A one-dimensional cluster A₂BC with contact forces

The real line holds two bosons A of mass 5, one particle B of mass 3 and a fixed centre C. H = Σpᵢ²/2mᵢ + Σgᵢⱼδ(xᵢ − xⱼ) over six pairs (ħ = 1), where g(AA) = −2, g(AB) = −2, g(AC) = −1 and g(BC) = 1. Is A₂BC stable, and where is the bottom E of its spectrum?

Decimal bounds, including those on the margin of stability, are rounded outwards (lower ones down, upper ones up). Percentages come from the printed bounds.

A pair of reduced mass μ has the cusp exp(−κ|x|), with κ = −μg: κ(AA) = 2 × 5/2 = 5, κ(AB) = 2 × 15/8 = 15/4, κ(AC) = 1 × 5 = 5 and κ(BC) = −1 × 3 = −3. So A₂ is bound at −½ × 5 × 2 = −5, AB is bound at −½ × 15/4 × 2 = −15/4 and AC is bound at −½ × 5 × 1 = −5/2.

Share each particle's kinetic energy equally among its attractive pairs (three for A, two for B), which then have reduced masses μ(AA) = 15/2, μ(AB) = 30/7 and μ(AC) = 15. Dropping the BC repulsion leaves E ≥ −Σμg²/2 = −330/7 ≥ −47.1429.

Barta: E is at least the least Hψ/ψ of any positive ψ. The product ψ of the six cusps cancels every δ, and decays in each gap at the rate a = Σκ of the pairs spanning it. With vᵢ = −∂ᵢ ln ψ/mᵢ, the six orderings up to reflection have
ordering | a | v | Hψ/ψ = −Σ½mv² | probability
AABC | 55/4, 35/2, 7 | −11/4, −3/4, 7/2, 0 | −605/32 − 45/32 − 147/8 = −619/16 | 0.0799
AACB | 55/4, 35/2, 9/2 | −11/4, −3/4, 0, 3/2 | −605/32 − 45/32 − 27/8 = −379/16 | 0.1243
ABAC | 55/4, 43/4, 7 | −11/4, 1, 3/4, 0 | −605/32 − 3/2 − 45/32 = −349/16 | 0.1300
ABCA | 55/4, 43/4, 55/4 | −11/4, 1, 0, 11/4 | −605/32 − 3/2 − 605/32 = −629/16 | 0.0662
ACAB | 55/4, 43/4, 9/2 | −11/4, 0, 5/4, 3/2 | −605/32 − 125/32 − 27/8 = −419/16 | 0.2023
BAAC | 9/2, 43/4, 7 | −3/2, −5/4, 3/4, 0 | −27/8 − 125/32 − 45/32 = −139/16 | 0.3973
The least value, in ABCA, proves E ≥ −629/16 = −39.3125. The probabilities go as 1/Πa, and averaging with their unrounded values gives E ≤ −20.2219.

The v need not be a gradient. Squaring ∂ᵢ + mᵢvᵢ proves E ≥ −max Σ½mv² whenever the separation speeds of two neighbours, before and after their exchange, add up to at least −2g: 4 for AA, 4 for AB, 2 for AC and −2 for BC. The centre C keeps v = 0. The optimum rounds to this, with v reversed and negated in mirror images.
ordering | v | Σ½mv²
AABC | −2.11, −0.11, 2.91, 0 | 23.86265
AACB | −2.88, −0.88, 0, 0.91 | 23.91415
ABAC | −3.03, −0.72, 0.26, 0 | 23.89885
ABCA | −1.96, 1, 0, 2.26 | 23.873
ACAB | −2.34, 0, 1.12, 2.16 | 23.8234
BAAC | −3.35, −1.66, 0.34, 0 | 24.01175
In ACAB, for instance, AC has 2.34 − 0.34 = 2 with CAAB, CA has 1.12 + 0.88 = 2 with AACB and AB has 1.04 + 2.96 = 4 with ACBA. Hence E ≥ −24.01175.

For an upper bound, let the rate in a gap depend freely on the two groups that it separates: a = 12.9 for A–ABC, 6.6 for B–A₂C, 10.6 for C–A₂B, 17.3 for A₂–BC and 12.8 for AB–AC.
ordering | probability | v | Σ½mv² | contacts Σga
AABC | 0.1012 | −2.58, −0.88, 67/30, 0 | 26.06 | −25.8 − 34.6 + 10.6 = −49.8
AACB | 0.1625 | −2.58, −0.88, 0, 2.2 | 25.84 | −25.8 − 17.3 + 6.6 = −36.5
ABAC | 0.1368 | −2.58, 1/30, 0.44, 0 | 17.13 | −25.8 − 25.6 − 10.6 = −62
ABCA | 0.1124 | −2.58, 1/30, 0, 2.58 | 33.28 | −25.8 + 12.8 − 12.9 = −25.9
ACAB | 0.2197 | −2.58, 0, 1.24, 2.2 | 27.75 | −12.9 − 12.8 − 13.2 = −38.9
BAAC | 0.2674 | −2.2, −1.24, 0.44, 0 | 11.59 | −13.2 − 25.6 − 10.6 = −49.4
The unrounded entries give E ≤ −22.0044, and sums of 3, 8 and 24 such functions, with identical particles told apart and then symmetrized, give −22.3159, −22.5036 and −22.5958 (1.1 s).

Against E ≤ −22.5958, relative gaps are 109% for shared kinetic energy, 74% for Barta and 5.7% for the unrounded v, whose bound is −23.8919 (10 ms). Dropping the BC repulsion lowers that to −27.208. Uncertified, the optimum's multipliers (and the trial state) give probability 0.238 (0.245) to ACAB, 0.168 (0.222) to BAAC and 0.153 (0.185) to AACB, the trial state's three likeliest orderings, while ⟨δ⟩ is 7.10 (6.93) for AA, 5.15 (4.97) for AB, 7.44 (7.31) for AC and 1.90 (3.33) for BC.

The same bound on the fragments gives thresholds of at least −16.6377 for C + A₂B, at least −13.8889 for B + A₂C, −25/4 for AB + AC, at least −6.0134 for A + ABC and −5 for A₂ + BC. So A₂BC is stable, by at least 5.9581, or about 26% of |E|.